Delsarte–Yudin and Cohn–Woo three-point bounds for 16 axes on ℝP⁷ with the Riesz repulsion 1/r⁸

N = 16 undirected axes in ℝ⁸ act as classical particles. Two at an angle θ have the distance r = sin θ. The energy E sums 1/r⁸ over all 120 pairs, and E₀ is its minimum.

Bounds are rounded outwards (lower ones down, upper ones up). The percentages that pairs and triples leave or close come from the printed bounds.

With t = cos²θ, a pair has f(t) = 1/(1 − t)⁴. The zonal polynomials of ℝP⁷ are P₁ = (8t − 1)/7, P₂ = (40t² − 20t + 1)/21, P₃ = (896t³ − 840t² + 180t − 5)/231, P₄ = (3840t⁴ − 5376t³ + 2240t² − 280t + 5)/429, … By the addition theorem, each structure factor S_k = 1 + (1/8) Σ_pairs P_k(t) is a sum of squares. For h = Σ c_k P_k,
E = 128 c₀ − 8 h(1) + Σ_pairs (f − h) + 8 Σ_(k≥1) c_k S_k,
so E₀ ≥ 128 c₀ − 8 h(1) if h ≤ f and c₁, c₂, … ≥ 0.

Where should h touch f? The uniform moments are ⟨t^j⟩ = 1/8, 3/80, … If S₁ to S_m vanished, a particle's 15 partners would have Σ t^j = 16⟨t^j⟩ − 1 = 1, −2/5, … up to j = m. Rule m, the Gauss or Radau quadrature for these sums, puts w partners at each root t of a polynomial. As f's derivatives are nonnegative, its Hermite interpolant there is an h ≤ f. Each has c_k ≥ 0, and proves E₀ ≥ 8 Σ w f. The last column is the rule's own 1 + Σ w P_(m+1)(t), which no real configuration can make negative. All entries are calculated from the unrounded t and w.
m | polynomial | t (w) | f(t) | lower bound | S_(m+1)
1 | 15t − 1 | 1/15 (15) | 1.318 | 158.137 | 0.89
At m = 2, the rule has a root outside (0, 1). Rule 1 has S₃ = 1.2, S₄ = 0.82, S₅ = 1.1, S₆ = 0.94, S₇ = 1.0, and nothing negative up to k = 12, so by duality those degrees add nothing.

The tangent at t = 0.07 is, to 5 decimals,
h = 1.33681 + 5.7497(t − 0.07)
= 0.93433 + 5.7497t
= 1.65304 + 5.03099 P₁.
Here f − h = (t − 0.07)² f⁽²⁾(ξ)/2 ≥ 0, h(1) = 6.68403 and E₀ ≥ 158.11.

Rule 1 needs equiangular axes with Σ_z (x·z)(z·y) = 2 x·y. Among the 14 triangles on a pair, positive minus negative products of cosines would number 0/√t = 0, so 7 would be positive. About one particle, each of its partners would see others at azimuthal cosines 0.205 (×7), −0.348 (×7), so (from the unrounded values) their structure factors on S⁶ would start 0, 0, 1.15, 0.83, 1.13, 1.28.

For three distinct particles x, y, z let u = x·y, v = x·z, p = y·z − uv and q = (1 − u²)(1 − v²). The zonal polynomials of the azimuths about x become Q₀ = 1, Q₁ = p, Q₂ = (7p² − q)/6, Q₃ = (3p³ − pq)/2, Q₄ = (33p⁴ − 18p²q + q²)/16, Q₅ = (143p⁵ − 110p³q + 15pq²)/48, … Averaged over triples, for i, j of the parity of k, M_k[i, j] = 14⟨u^i v^j Q_k⟩ + ⟨u^(i+j) (1 − u²)^k⟩ is positive semidefinite, by the same addition theorem, and the Gram determinant requires q ≥ p². A semidefinite program adds this up to total degree D, and interval arithmetic verifies its bound (D = 20 lost precision and is left out).
D | moments | nearest shells t (w) with w > 0.06, uncertified | lower bound | seconds
8 | 14 | 0.07 (15) | no gain | 0.3
12 | 33 | 0.07 (15) | no gain | 0.5
16 | 63 | 0.07 (15) | no gain | 1.3

The best of 1000 numerical descents has, numerically, 2 kinds of site (8 + 8). Its pairs lie at t = 0.043 (×24), 0.059 (×24), 0.063 (×24), 0.075 (×16), 0.086 (×24), 0.099 (×4), 0.104 (×4), where f = 1.191, 1.274, 1.296, 1.366, 1.435, 1.514, 1.554 (at the unrounded t). Its verified energy gives 158.137 ≤ E₀ ≤ 158.859. Pairs alone leave 0.45% of the upper bound. Triples close 0% of that at D = 8, 0% at D = 12 and 0% at D = 16, leaving 0.45%.